Quantum Max Cut on a ring of 3 diamonds, with weights

On 9 qubits, hᵢⱼ = (1 − SWAPᵢⱼ)/2 projects on a singlet. Bound the top eigenvalue λ of Σ w hᵢⱼ over the 15 edges:
w = 3 on 1–8, 1–9, 2–4, 3–4, 5–7, 6–7
w = 2 on 1–2, 1–3, 2–3, 4–5, 4–6, 5–6, 7–8, 7–9, 8–9

Bounds are rounded outwards (lower ones down, upper ones up). Percentages come from the printed bounds, and the share of λ that the matching achieves is rounded down.

Any state's score bounds λ from below. A maximum cut, {1,4,7} | {2,3,5,6,8,9}, misses 2–3, 5–6, 8–9, and scores 30/2 as a product state. Singlets on the matching 1–9, 2–3, 4–5, 6–7 leave 1/4 on the other edges, and score 10 + 26/4 = 16.5.

From above, a star of d edges has Σh ≤ (d+1)/2, so the positive parts of 2⟨h⟩ − 1 form a fractional matching. Its dual, yᵢ + yⱼ ≥ w with y = 2 on {1,4,7} and 1 on {2,3,5,6,8,9}, gives λ ≤ (36 + 12)/2 = 24.

Squares of Hermitian operators are nonnegative, and expand by h² = h and {hᵢⱼ, hᵢₖ} = (hᵢⱼ + hᵢₖ − hⱼₖ)/2. Images are under the 24 symmetries generated by (5 6), (8 9), (2 3) and (1 4 7)(2 5 8)(3 6 9).
  (7 − 3(h₁₂ + h₁₃ + h₁₈ + h₁₉))² = 49 − 19.5(h₁₂ + h₁₃ + h₁₈ + h₁₉) − 4.5(h₂₃ + h₂₈ + h₂₉ + h₃₈ + h₃₉ + h₈₉), weight 12, 3 images
  (3 − 2(h₁₂ + h₁₃ + h₂₃))² = 9 − 6(h₁₂ + h₁₃ + h₂₃), weight 1, 3 images
  (3 − 2(h₁₈ + h₁₉ + h₈₉))² = 9 − 6(h₁₈ + h₁₉ + h₈₉), weight 21, 3 images
The weighted sum is ≥ 0, with constant 3×12×49 + 3×9 + 3×21×9 = 2358. Dropping non-edges, each coefficient of −h should reach 120w:
  1–2, 1–3, 4–5, 4–6, 7–8, 7–9: 12×19.5 + 6 = 240
  1–8, 1–9, 2–4, 3–4, 5–7, 6–7: 12×19.5 + 21×6 = 360
  2–3, 5–6, 8–9: 2×12×4.5 + 6 + 21×6 = 240
So λ ≤ 2358/120 = 19.65.

Diagonalization certifies 18.66546 ≤ λ ≤ 18.66547. Measured from the lower end, the stars are 29% off and these squares 5.3%. At level k of a hierarchy, a semidefinite program finds the best sum of squares of degree-k polynomials in Paulis or swaps:
  Pauli level 1 (6 moments): λ ≤ 27.0001, 45% off
  swap level 1 (43 moments): λ ≤ 18.9227, 1.4% off
  Pauli level 2 (43 moments): λ ≤ 18.7642, 0.53% off
  swap level 1 plus products of two edges (102 moments, 0.1 s): λ ≤ 18.66547, <0.001% off

Uncertified ⟨h⟩ at swap level 1 (in brackets, the top eigenstate), for one edge of each symmetry class: 0.54 (0.54) on 1–2, 0.62 (0.67) on 1–8, 0.19 (0.00) on 2–3.

Total spin 9/2 scores 0. For each lower total spin S, the top eigenvalue, and its bound from swap level 1 with ⟨hS²⟩ = S(S+1)⟨h⟩ imposed:
  S = 7/2, irrep [8,1], dimension 9 − 1 = 8: 7.5; bound 7.501
  S = 5/2, irrep [7,2], dimension 36 − 9 = 27: x/2 ≈ 13.947, where x³ − 45x² + 546x − 1920 = 0; bound 14.166
  S = 3/2, irrep [6,3], dimension 84 − 36 = 48: 18.665; bound 18.749
  S = 1/2, irrep [5,4], dimension 126 − 84 = 42: 18.037; bound 18.488
Only S = 3/2 has a bound reaching λ.

By the printed squares alone, the matching achieves 16.5/19.65 ≥ 83.9% of λ.